Closed-form bounds for a C₂₄H₁₈ hydrocarbon with four hexagons in the Hubbard model

The molecule is C₂₄H₁₈, with the SMILES C=Cc1cccc(C=Cc2ccc3c(ccc4ccccc43)c2)c1. Its 24 carbons, numbered in that order, have one π orbital each, and the 27 bonds are 1–2–…–22, 3–24, 7–24, 10–23, 13–22, 14–23 and 17–22. The Hamiltonian is H = −t Σ hᵢⱼ + U Σ nᵢ↑nᵢ↓, where hᵢⱼ = Σσ (c†ᵢσ cⱼσ + h.c.) hops along a bond. Here t = 1 and U = 4, so energies are in units of t.

We bracket E₀, the lowest energy of this finite lattice model with 24 π electrons, from the bond graph and its spectrum. Working figures are rounded, while bounds come from interval arithmetic.

Bounds are rounded outwards (lower ones down, upper ones up), and working figures to the nearest. Gaps and percentages come from the printed bounds.

The graph is bipartite, with the 12 atoms 1, 3, 5, 7, 9, 11, 13, 15, 17, 19, 21 and 23 on one sublattice and 12 on the other, so by Lieb's theorem the ground state has spin 0. Its adjacency matrix A has no zero eigenvalues, and the eigenvalues are ±x, where y = x² solves y¹² − 27y¹¹ + 314y¹⁰ − … + 100 = 0. So x = 2.45296, 2.23702, 2.03967, 1.69109, 1.52168, 1.41421, 1.20380, 1.14581, 0.90902, 0.67851, 0.60698 and 0.47545. Dropping the repulsion gives E₀ ≥ −2Σx ≥ −32.753.

Langer and Mattis's bound splits H − 24 by spin, into two copies of Tσ + Σsᵢ(nᵢσ − ½), where Tσ is one spin's hopping and sᵢ = 2nᵢ,−σ − 1 = ±1 is conserved. With s the diagonal matrix of those signs, each is at least −½tr√(A² + 1 − (As + sA)). Changing sign on one sublattice reverses only the last term, so by concavity it can be dropped:
E₀ ≥ 24 − tr√(A² + 1) ≈ 24 − 2(2.6490 + 2.4504 + 2.2716 + 1.9646 + 1.8209 + 1.7320 + 1.5650 + 1.5208 + 1.3514 + 1.2085 + 1.1698 + 1.1073) = −17.6226, and the certified bound is E₀ ≥ −17.623.

Counting closed walks avoids the eigenvalues. From tr A² = 54, Jensen's inequality gives E₀ ≥ 24 − 24√(9/4 + 1) ≥ −19.267. The graph has 27 bonds, 37 two-bond paths, 50 three-bond paths, seven three-armed stars and four 6-cycles, so tr A⁴ = 2×27 + 4×37 = 202 and tr A⁶ = 2×27 + 12×37 + 6×50 + 12×7 + 12×4 = 930. The Gauss rule with these moments of y = x² has nodes at the roots of 483y² − 2853y + 2354, 0.9915 and 4.9153, with weights 16.3025 and 7.6975. It can only overestimate √(y + 1), whose fourth derivative is negative, so E₀ ≥ −17.728, which recovers 94% of the 1.644 that Jensen lost.

For upper bounds, let the two spins fill the negative levels of −A with opposite staggered potentials ±Δ. At Δ = 1.5, with ω = √(x² + Δ²), each eigenvalue ±x contributes −x²/ω to the hopping energy and Δ/ω to the total staggered moment.

x | eigenvalues | ω | x²/ω | Δ/ω
2.45296 | 2 | 2.8752 | 2.0927 | 0.5217
2.23702 | 2 | 2.6934 | 1.8580 | 0.5569
2.03967 | 2 | 2.5318 | 1.6432 | 0.5925
1.69109 | 2 | 2.2605 | 1.2651 | 0.6636
1.52168 | 2 | 2.1367 | 1.0837 | 0.7020
1.41421 | 2 | 2.0616 | 0.9701 | 0.7276
1.20380 | 2 | 1.9233 | 0.7535 | 0.7799
1.14581 | 2 | 1.8876 | 0.6955 | 0.7947
0.90902 | 2 | 1.7539 | 0.4711 | 0.8552
0.67851 | 2 | 1.6463 | 0.2796 | 0.9111
0.60698 | 2 | 1.6182 | 0.2277 | 0.9270
0.47545 | 2 | 1.5735 | 0.1437 | 0.9533

The hopping energy is −22.9678, and the moment per atom is m = 0.74879. Each atom's double occupancy is (1 − mᵢ²)/4, and uneven moments only lower the total, so this spin-density wave's repulsion is at most 24(1 − m²) ≈ 10.5435, and E₀ ≤ −12.424. A self-consistent unrestricted determinant reaches −12.473, with |n↑ − n↓| = 0.87 (1), 0.78 (8, 9, 23, 24), 0.77 (2, 4, 6, 11, 15, 16, 18), 0.76 (5, 12, 19, 20, 21), 0.68 (13, 22) and 0.67 (3, 7, 10, 14, 17) on the atoms in brackets.

A product of singlets puts the six-electron ground state on the hexagons {3, 4, 5, 6, 7, 24}, {10, 11, 12, 13, 14, 23} and {17, 18, 19, 20, 21, 22} (at most −3.6687 each) and the two-electron one on 1–2, 8–9 and 15–16 (2 − √8 = −0.8284 each). The other six bonds average to zero, so E₀ ≤ −13.491.

With the product of singlets, −17.623 ≤ E₀ ≤ −13.491, a gap of 31% of that state's binding energy from separate atoms. Redoing the closed-form constructions at other U, with Δ retuned (to 0, the free determinant, for U ≤ 2), gives:

U | E₀ ≥ | ≤ spin-density wave | ≤ product of singlets | gap to the best of these
0.5 | −29.929 | −29.752 | −27.122 | 0.59%
1 | −27.442 | −26.752 | −24.487 | 2.6%
2 | −23.343 | −20.752 | −19.936 | 12%
8 | −11.396 | −6.599 | −7.560 | 51%
16 | −6.404 | −3.355 | −3.919 | 63%